Counting the levels of an ion with a frozen exponential core

In the continuum in three dimensions, H = −½∇² + V(r) in atomic units, with V(r) = −3/r − 2(1/r + 6)e^(−12r). For E = −0.09, −0.16 and −0.4, limit the number N(ℓ) of levels below E with angular momentum ℓ, and the total Σ(2ℓ + 1)N(ℓ).

Limits and their constants are rounded outwards to the digits shown (lower ones down, upper ones up), before being turned into whole counts; bounds on q may have an extra margin. The tables' limits and the percentages come from the printed numbers.

In t = ln r, N(ℓ) counts the levels of −d²/dt² − q below −λ², where λ = ℓ + ½ and q = r²(E − V)/0.5. At E = −0.09, q = 6r − 0.18r² + (4r + 24r²)e^(−12r), which peaks at r ≈ 17 and vanishes at 33.3. As q ≤ 50.01 ≤ 7.5², only ℓ ≤ 6 can count (Hardy). Each nodal interval needs its own share of ∫q₊^p dt, where q₊ = max(q, 0) (Bargmann for p = 1, otherwise Glaser–Martin–Grosse–Thirring):
∫q₊ dt ≈ 100.50, times 1/2, gives N ≤ 50.26/λ
∫q₊² dt ≈ 3334.1, times 3/16, gives N ≤ 625.2/λ³
∫q₊⁴ dt ≈ 5714300, times 945/8192, gives N ≤ 659200/λ⁷
∫√q₊ dt ≈ 22.686, times 2/π, gives N ≤ 14.45, as V is monotonic (Calogero–Cohn)
Solvable wells in t, with y ∝ r^b, give both limits. Morse's c + A(2y − y²) has ⌈(√A − √(λ² − c))/|b| − ½⌉ levels. A negative count means none. Interval arithmetic proves:
(a) Aimed at ℓ = 4, y = r/17 allows q ≥ −5.37 + 55(2y − y²), so N ≥ ⌈6.916 − √(λ² + 5.37)⌉.
(b) Aimed at ℓ = 0, y = r/15 allows q ≥ 45(2y − y²), so N ≥ ⌈6.208 − λ⌉.
(c) Aimed at ℓ = 0, y = r/17 allows q ≤ 0.2 + 51(2y − y²), so N ≤ ⌈6.642 − √(λ² − 0.2)⌉.
The table has the three integral limits that depend on λ, which are to be rounded down, and the lettered ones, which are to be rounded up. Then come the range that all the limits prove, Calogero and Cohn's included, and the true N from a validated node count.
ℓ | p=1 | p=2 | p=4 | (a) | (b) | (c) | proved | N
0 | 100.6 | 5010 | 84400000 | 4.54 | 5.70 | 6.42 | 6–7 | 7
1 | 33.6 | 186 | 38600 | 4.15 | 4.70 | 5.22 | 5–6 | 6
2 | 20.2 | 40.1 | 1090 | 3.50 | 3.70 | 4.19 | 4–5 | 5
3 | 14.4 | 14.6 | 103 | 2.71 | 2.70 | 3.18 | 3–4 | 4
4 | 11.2 | 6.87 | 17.7 | 1.85 | 1.70 | 2.17 | 2–3 | 3
5 | 9.14 | 3.76 | 4.33 | 0.94 | 0.70 | 1.17 | 1–2 | 2
6 | 7.74 | 2.28 | 1.35 | 0.01 | −0.30 | 0.16 | 1 | 1
The total, 140, is bracketed by 6 + 15 + 20 + 21 + 18 + 11 + 13 = 104 and 7 + 18 + 25 + 28 + 27 + 22 + 13 = 140. For ℓ ≤ 6, Bargmann alone allows 686, and all the integrals 324. Numerically, as λ rises from ½, N drops at λ ≈ 0.66, 1.58, 2.57, 3.57, 4.57, 5.57 and 6.57. These have Σλ ≈ 25.09 and Σλ³ ≈ 618.6, which are 50% and 99% of their Lieb–Thirring limits, 50.26 and 625.2.

At E = −0.16, q = 6r − 0.32r² + (4r + 24r²)e^(−12r), which peaks at r ≈ 9.4 and vanishes at 18.8. As q ≤ 28.13 ≤ 5.5², only ℓ ≤ 4 can count. The integrals are about 56.750, 1055.4, 572080 and 17.133, so N ≤ 28.38/λ, 197.9/λ³, 66000/λ⁷ and 10.91.
(a) Aimed at ℓ = 3, y = r/9.4 allows q ≥ −0.89 + 29(2y − y²), so N ≥ ⌈4.885 − √(λ² + 0.89)⌉.
(b) Aimed at ℓ = 0, y = r/8.7 allows q ≥ 26(2y − y²), so N ≥ ⌈4.599 − λ⌉.
(c) Aimed at ℓ = 0, y = r/9.4 allows q ≤ 0.21 + 28(2y − y²), so N ≤ ⌈4.792 − √(λ² − 0.21)⌉.
ℓ | p=1 | p=2 | p=4 | (a) | (b) | (c) | proved | N
0 | 56.8 | 1590 | 8450000 | 3.81 | 4.09 | 4.60 | 5 | 5
1 | 18.92 | 58.7 | 3870 | 3.11 | 3.09 | 3.37 | 4 | 4
2 | 11.4 | 12.7 | 109 | 2.21 | 2.09 | 2.34 | 3 | 3
3 | 8.11 | 4.62 | 10.3 | 1.26 | 1.09 | 1.33 | 2 | 2
4 | 6.31 | 2.18 | 1.77 | 0.28 | 0.09 | 0.32 | 1 | 1
The total is exactly 5 + 12 + 15 + 14 + 9 = 55.

At E = −0.4, q = 6r − 0.8r² + (4r + 24r²)e^(−12r), which peaks at r ≈ 3.8 and vanishes at 7.50. As q ≤ 11.26 ≤ 3.5², only ℓ ≤ 2 can count. The integrals are about 23.000, 169.46, 14648 and 11.010, so N ≤ 11.51/λ, 31.78/λ³, 1690/λ⁷ and 7.01.
(a) Aimed at ℓ = 2, y = r/3.8 allows q ≥ −0.81 + 12(2y − y²), so N ≥ ⌈2.964 − √(λ² + 0.81)⌉.
(b) Aimed at ℓ = 0, y = r/3.5 allows q ≥ 10(2y − y²), so N ≥ ⌈2.662 − λ⌉.
(c) Aimed at ℓ = 2, y = r/3.8 allows q ≤ 0.29 + 11(2y − y²), so N ≤ ⌈2.817 − √(λ² − 0.29)⌉ for λ² > 0.29.
(d) Aimed at ℓ = 0, y = r/4.1 allows q ≤ 0.22 + 12(2y − y²), so N ≤ ⌈2.965 − √(λ² − 0.22)⌉.
ℓ | p=1 | p=2 | p=4 | (a) | (b) | (c) | (d) | proved | N
0 | 23.1 | 255 | 217000 | 1.93 | 2.16 | none | 2.80 | 3 | 3
1 | 7.68 | 9.42 | 98.92 | 1.21 | 1.16 | 1.42 | 1.55 | 2 | 2
2 | 4.61 | 2.04 | 2.77 | 0.30 | 0.16 | 0.38 | 0.51 | 1 | 1
The total is exactly 3 + 6 + 5 = 14.

Where the rounded working above lands on a short decimal, the bound is taken one unit further out, to allow for the digits not shown.